Casimir bounds for a Heisenberg magnet on a graph of six sites and seven bonds

Site i has spin sᵢ and spin vector Sᵢ (ħ = 1). Enclose the lowest eigenvalue E₀ of
  (a) H = S₁·S₂ + S₁·S₃ + S₂·S₃ + S₃·S₄ + S₃·S₅ + S₄·S₆ + S₅·S₆, with spin 1 on sites 1 and 2; 2 on sites 3, 4, 5 and 6
  (b) H = 2S₁·S₂ + 2S₁·S₃ + 2S₂·S₃ + 2S₃·S₄ + 2S₃·S₅ + S₄·S₆ + S₅·S₆, with spin 1/2 on sites 1, 2 and 6; 1 on sites 3, 4 and 5
  (c) H = S₁·S₂ + S₁·S₃ + S₂·S₃ + S₃·S₄ + S₃·S₅ + S₄·S₆ + S₅·S₆, with spin 3/2 on sites 1 and 2; 2 on sites 3, 4 and 5; 1 on site 6
  (d) H = S₁·S₂ + S₁·S₃ + S₂·S₃ + S₃·S₄ + S₃·S₅ + S₄·S₆ + S₅·S₆, with all spins 1/2

Bounds are rounded outwards (lower ones down, upper ones up). Percentages come from the rounded numbers as printed.

(a) Giving each term its own lowest eigenvalue, E₀ ≥ −32. Larger blocks can do better, and the addition of angular momenta solves some of them.

If the spins of two groups of sites add up to p ≥ q, the scalar product of their spin vectors is at least −q(p + 1). Allowing stars (a site with some of its neighbours), write H as the sum of the left sides in
  S₁·S₂ ≥ −1·2 = −2
  S₃·(S₁ + S₂ + S₄ + S₅) ≥ −2·7 = −14
  S₆·(S₄ + S₅) ≥ −2·5 = −10
So E₀ ≥ −26.

Over all pairs of a group with total spin S, Σ Sᵢ·Sⱼ = [S(S+1) − Σ sᵢ(sᵢ+1)]/2. Allowing fully connected groups, write H as the sum of the left sides in
  S₃·(S₄ + S₅) ≥ −10
  S₆·(S₄ + S₅) ≥ −10
  S₁·S₂ + S₁·S₃ + S₂·S₃ ≥ (0 − 2·2 − 6)/2 = −5
So E₀ ≥ −25. Allowing bipartite blocks (two groups with every bond between them) gains nothing.

For an upper bound, take the state with
  S₁ + S₂ + S₄ + S₅ (spin 6) and S₃ + S₆ (spin 4) coupled to spin 2 up, with scalar product −28 and ⟨S₁ᶻ⟩ = ⟨S₂ᶻ⟩ = 7/9, ⟨S₃ᶻ⟩ = ⟨S₆ᶻ⟩ = −4/3, ⟨S₄ᶻ⟩ = ⟨S₅ᶻ⟩ = 14/9
In a group of sites at its largest spin p, Sᵢ acts as sᵢ/p times the group's spin, and an inner bond gives sᵢsⱼ. The moments follow from a rule: if spins p and q are coupled to total spin S with Sᶻ = S, the first has the mean z component [S(S+1) + p(p+1) − q(q+1)]/(2S + 2). This gives ⟨H⟩ = 1 − 7/3 − 7/3 − 14/3 − 14/3 − 14/3 − 14/3 = −67/3 ≤ −22.3333.

Hence −25 ≤ E₀ ≤ −22.3333, a gap of 12% of the trial energy's depth below the spectrum's mean (at 0). Numerically (uncertified) E₀ ≈ −22.8070, so the lower bound has 82% of the slack.

(b) Term by term, E₀ ≥ −31/2.

Allowing stars, write H as the sum of the left sides in
  2S₁·S₂ ≥ −2·(1/2)·(3/2) = −3/2
  2S₃·(S₁ + S₂ + S₄ + S₅) ≥ −2·1·4 = −8
  S₆·(S₄ + S₅) ≥ −(1/2)·3 = −3/2
So E₀ ≥ −11. Allowing fully connected groups gains nothing. Allowing bipartite blocks gains nothing.

For an upper bound, take the state with
  S₃ + S₆ (spin 3/2) and S₄ + S₅ (spin 2) coupled to spin 1/2 up, with scalar product −9/2 and ⟨S₃ᶻ⟩ = −1/3, ⟨S₄ᶻ⟩ = ⟨S₅ᶻ⟩ = 1/2, ⟨S₆ᶻ⟩ = −1/6
  the singlet S₁·S₂ = −3/4
A bond between separate factors of the state gives ⟨Sᵢᶻ⟩⟨Sⱼᶻ⟩. This gives ⟨H⟩ = 2·(−3/4) + 2·(−3/2) + 2·(−3/2) − 3/4 − 3/4 = −9.

Hence −11 ≤ E₀ ≤ −9, a gap of 22% of the trial energy's depth below the spectrum's mean (at 0). Numerically E₀ ≈ −9.0000, so the lower bound has all of the slack.

(c) Term by term, E₀ ≥ −123/4.

Allowing stars, write H as the sum of the left sides in
  S₁·S₂ ≥ −(3/2)·(5/2) = −15/4
  S₃·(S₁ + S₂ + S₄ + S₅) ≥ −2·8 = −16
  S₆·(S₄ + S₅) ≥ −1·5 = −5
So E₀ ≥ −99/4 = −24.75.

Allowing fully connected groups, write H as the sum of the left sides in
  S₃·(S₄ + S₅) ≥ −2·5 = −10
  S₆·(S₄ + S₅) ≥ −5
  S₁·S₂ + S₁·S₃ + S₂·S₃ ≥ (0 − 2·(15/4) − 6)/2 = −27/4
So E₀ ≥ −87/4 = −21.75. Allowing bipartite blocks gains nothing.

For an upper bound, take the state with
  S₄ + S₅ (spin 4) and S₃ + S₆ (spin 3) coupled to spin 1 up, with scalar product −15 and ⟨S₃ᶻ⟩ = −1, ⟨S₄ᶻ⟩ = ⟨S₅ᶻ⟩ = 5/4, ⟨S₆ᶻ⟩ = −1/2
  the singlet S₁·S₂ = −15/4
This gives ⟨H⟩ = −15/4 − 5 − 5 − 5/2 − 5/2 = −75/4 = −18.75.

Hence −21.75 ≤ E₀ ≤ −18.75, a gap of 16% of the trial energy's depth below the spectrum's mean (at 0). Numerically E₀ ≈ −19.6781, so the lower bound has 69% of the slack.

(d) Term by term, E₀ ≥ −21/4.

Allowing stars, write H as the sum of the left sides in
  S₁·S₂ ≥ −(1/2)·(3/2) = −3/4
  S₃·(S₁ + S₂ + S₄ + S₅) ≥ −(1/2)·3 = −3/2
  S₆·(S₄ + S₅) ≥ −(1/2)·2 = −1
So E₀ ≥ −13/4 = −3.25.

Allowing fully connected groups, write H as the sum of the left sides in
  S₃·(S₄ + S₅) ≥ −1
  S₆·(S₄ + S₅) ≥ −1
  S₁·S₂ + S₁·S₃ + S₂·S₃ ≥ (3/4 − 3·(3/4))/2 = −3/4
So E₀ ≥ −11/4 = −2.75.

For an upper bound, take the state with
  S₄ + S₅ (spin 1) and S₃ + S₆ (spin 1) coupled to spin 0, with scalar product −2
  the singlet S₁·S₂ = −3/4
This gives ⟨H⟩ = −3/4 − 1/2 − 1/2 − 1/2 − 1/2 = −11/4 = −2.75. The bounds meet, so E₀ = −11/4 = −2.75.